The mixture A₄B₂C in a one-dimensional trap, with contact forces

Four bosons A of mass 6, two bosons B of mass 1 and one particle C of mass 6 move in ℝ, each with p²/2m + ½mx² (ħ = ω = 1). A pair at distance r has V = 0 for AA, V = −0.4δ(r) for AB, V = 0.2δ(r) for AC, V = 0.1δ(r) for BB and V = −0.1δ(r) for BC. E is the ground-state energy.

Bounds, including those on the pairs' levels, are rounded outwards (lower ones down, upper ones up). The gap and percentages come from the printed numbers.

The total mass is 24 + 2 + 6 = 32. Post's identity makes H − 1/2 a sum of pair terms ½wp² + ½kr² + V, with k = mm′/32 and w = (m + m′)²/(32mm′). For gδ(r) the lowest level is η√(wk), where 2Γ(¾ − η/2)/Γ(¼ − η/2) = −γ and γ = g/(w³k)^¼.
pair | number | k | w | √(wk) | γ | η | level ≥
AA | 6 | 9/8 | 1/8 | 0.3750 | 0 | 0.5000 | 0.1875
AB | 8 | 3/16 | 49/192 | 0.21875 | −1.69293 | −1.35668 | −0.2968
AC | 4 | 9/8 | 1/8 | 0.3750 | 0.9238 | 0.8721 | 0.3270
BB | 1 | 1/32 | 1/8 | 0.06250 | 1.1314 | 0.9258 | 0.0578
BC | 2 | 3/16 | 49/192 | 0.2188 | −0.4232 | 0.2174 | 0.0475
So E ≥ 0.5 + 6 × 0.1875 − 8 × 0.2968 + 4 × 0.3270 + 0.0578 + 2 × 0.0475 = 0.7114.

The internal kinetic energy of A₄ and B₂ can be reshared, since any normalized mix of pᵢ − P/N, pⱼ − P′/N′ and two species' relative momentum is conjugate to r, with P and P′ their total momenta. A share s from N bosons of total mass M gives like pairs w = 4s/M, and n unlike pairs √w = Σ√(s(N − 1)²/Mn) + √((M + M′)²/32MM′n). A gives 0.412 (was 3/4) to AA, 0.481 (was 1/16) to AB and 0.107 (was 3/16) to AC; B gives 0.933 (was 3/4) to AB, 0.016 (was 1/16) to BB and 0.051 (was 3/16) to BC (50 ms to optimize).
pair | w, rounded down | √(wk) | γ | η | level ≥
AA | 0.412 × 1/6 ≥ 0.068666 | 0.2779 | 0 | 0.5000 | 0.1389
AB | [√(0.481 × 3/64) + √(0.933 × 1/16) + √(169/3072)]² ≥ 0.39210 | 0.2711 | −1.22677 | −0.6297 | −0.1708
AC | [√(0.107 × 3/32) + √(25/512)]² ≥ 0.10312 | 0.3406 | 1.067 | 0.9100 | 0.3099
BB | 0.016 × 2 ≥ 0.032000 | 0.03162 | 3.1436 | 1.1999 | 0.0379
BC | [√(0.051 × 1/4) + √(1/12)]² ≥ 0.16127 | 0.1739 | −0.59715 | 0.0722 | 0.0125
Now E ≥ 0.5 + 6 × 0.1389 − 8 × 0.1708 + 4 × 0.3099 + 0.0379 + 2 × 0.0125 = 1.2695.

From above take exp(−½Σar²), with a = 1.2 for AA, 0.51 for AB, 0.68 for AC, 0.016 for BB and 0.22 for BC. A pair has ⟨r²⟩ = (1/2)R and ⟨δ⟩ = 1/√(πR), where R is its resistance in a network of conductances a. Modes within A have stiffness 4 × 1.2 + 2 × 0.51 + 1 × 0.68 = 6.5 and within B have stiffness 4 × 0.51 + 2 × 0.016 + 1 × 0.22 = 2.292. Energies are rounded up.
pair | R | (1/4)a(1/m + 1/m′) | (1/4)kR | ⟨V⟩ | all such pairs
AA | 2/6.5 ≈ 0.3077 | 0.1000 | 0.0866 | 0 | 1.1196
AB | (3/4)/6.5 + (1/2)/2.292 + 1/4.459 ≈ 0.5578 | 0.1488 | 0.0262 | −0.3021 | −1.0168
AC | (3/4)/6.5 + 1/3.117 ≈ 0.4362 | 0.0567 | 0.1227 | 0.1709 | 1.4012
BB | 2/2.292 ≈ 0.8726 | 0.0080 | 0.0069 | 0.0604 | 0.0753
BC | (1/2)/2.292 + 1/2.072 ≈ 0.7008 | 0.0642 | 0.0329 | −0.0673 | 0.0596
With the centre of mass, E ≤ 2.1389.

So 1.2695 ≤ E ≤ 2.1389. The gap 0.8694 is 26% of the trial state's Σ|⟨V⟩| = 3.30, and resharing closed 39% of Post's. Gaussians of the unrounded widths overshoot the reshared levels by totals of 0.0209 for AA, 0.5650 for AB, 0.1712 for AC, 0.0386 for BB and 0.0213 for BC, leaving 0.0524 for the trial state's extra kinetic energy and rounding. Attraction wins, as E is below the free 3.5.

Changing only AB gives:
V for AB | A's share to AB | Post | reshared | upper
0.4δ(r) | 0.092 | 4.901 | 4.905 | 5.616
−0.2δ(r) | 0.212 | 2.786 | 2.854 | 3.243
−0.8δ(r) | 0.856 | −6.908 | −3.300 | −0.789